Anharmonic zero-point energy of singlet BrSiI

In dimensionless normal coordinates q ∈ ℝ³, without rotational and Coriolis terms, model singlet BrSiI by H = Σωᵢ(pᵢ² + qᵢ²)/2 + V₃ + V₄ + 0.003Σqᵢ⁶, with pᵢ = −i∂ᵢ. In cm⁻¹, ω₁ = 386 (Si–Br stretch), ω₂ = 331 (Si–I stretch) and ω₃ = 100 (bend), and

V₃ = −18q₁³ + 5.1q₁²q₂ − 4.1q₁²q₃ + 6.5q₁q₂² − 7q₁q₂q₃ + 1.8q₁q₃² − 13q₂³ − 5.6q₂²q₃ − 1.8q₃³,
V₄ = 1.1q₁⁴ − 0.77q₁²q₂² − 0.52q₁²q₃² + 0.78q₂⁴ − 0.15q₂²q₃² + 0.11q₃⁴.

These are the leading terms, rounded, of a fit to B3LYP/def2-TZVPP gradients, and the sextic wall is added by hand. Bound the lowest eigenvalue E. All claims are about this model, not about experiment.

Bounds, including any figure marked "at least", are rounded outwards (lower ones down, upper ones up). Widths and percentages come from the printed numbers.

The harmonic ground state has energy 408.5, plus ¾(1.1 + 0.78 + 0.11) + ¼(−0.77 − 0.52 − 0.15) = 1.1325 from V₄ and 0.016875 from the wall. So E ≤ 409.649375. At second order, V₃'s mean slopes lower this by 22.85²/772 + 16.95²/662 + 7.55²/200 = 1.395, and its three-quantum states by 0.386 (0.210 from q₁³). The result, 407.868, is no bound.

For polynomials Wᵢ(q), ‖(∂ᵢ + Wᵢ)ψ‖² ≥ 0 says that pᵢ² ≥ ∂ᵢWᵢ − Wᵢ². So E ≥ L if the potential plus Σωᵢ(∂ᵢWᵢ − Wᵢ²)/2 − L is a sum of squares. A semidefinite program finds W and a Gram matrix of size 20, which are then made exact and checked. The slack is the distance from L to the best upper bound, 407.8824, relative to the 1.77 by which the harmonic state lies above that.

terms in Wᵢ | coefficients | L | slack | time
linear | 12 | 324.0 | 4740% | 100 ms
linear, and qᵢ², qᵢ³ | 18 | 397.1 | 609% | 90 ms
any quadratic (without qᵢ³) | 30 | 406.3 | 89% | 100 ms
cubic in qᵢ and one other mode | 48 | 405.3 | 146% | 100 ms
any cubic | 60 | 407.813 | 3.9% | 200 ms

Ritz's method gives E ≤ 408.262 with up to 2 quanta (10 states), 407.8831 with up to 4 quanta (35 states) and 407.8824 with up to 6 quanta (84 states). Up to 14 quanta change none of these digits.

The last certificate's largest terms are

W₁ ≈ q₁ − 0.046q₁² − 0.041 − 0.009q₂q₃ + 0.008q₁q₂
W₂ ≈ q₂ − 0.039q₂² − 0.035 − 0.013q₂q₃ + 0.011q₁q₂
W₃ ≈ 1.001q₃ − 0.054 − 0.018q₃² − 0.014q₂² − 0.012q₁²

To first order, −18q₁³ calls for 3·(−18)/1158 = −0.047 as the coefficient of q₁² in W₁; the optimum has −0.046. The dual program is a relaxation: it minimizes the energy over moments of q that obey just these inequalities. The next table gives the fall in L when one Wᵢ alone is kept linear, and uncertified moments for linear W / cubic W / the best Ritz state.

mode | loss | ⟨q⟩ | ⟨q²⟩ | ⟨q⁴⟩
1 (386) | 37 | 0.022 / 0.059 / 0.059 | 0.638 / 0.507 / 0.506 | 35.62 / 0.66 / 0.78
2 (331) | 26 | 0.021 / 0.051 / 0.051 | 0.622 / 0.505 / 0.505 | 33.27 / 0.70 / 0.77
3 (100) | 2.3 | 0.068 / 0.076 / 0.076 | 0.734 / 0.508 / 0.508 | 36.08 / 0.77 / 0.78

Of the first row's slack, the second row (one-mode terms) removes 87%, and the fourth (those and pairs of modes) 97%. For this model of singlet BrSiI, 407.813 ≤ E ≤ 407.8824, a width of 0.017% of E. The harmonic value 408.5 is too high by at least 0.61, and the second-order one is not excluded. With the wall raised from 0.003, the same methods give [407.867, 407.919] (width 0.052) at 0.009 and [407.954, 408.043] (width 0.089) at 0.03.

Gaps and ratios use the printed bounds unless stated. Intermediate decimals and uncertified values are each rounded from full precision. The final lower bound is the row 'any cubic', and needs its whole certificate, not just the terms printed.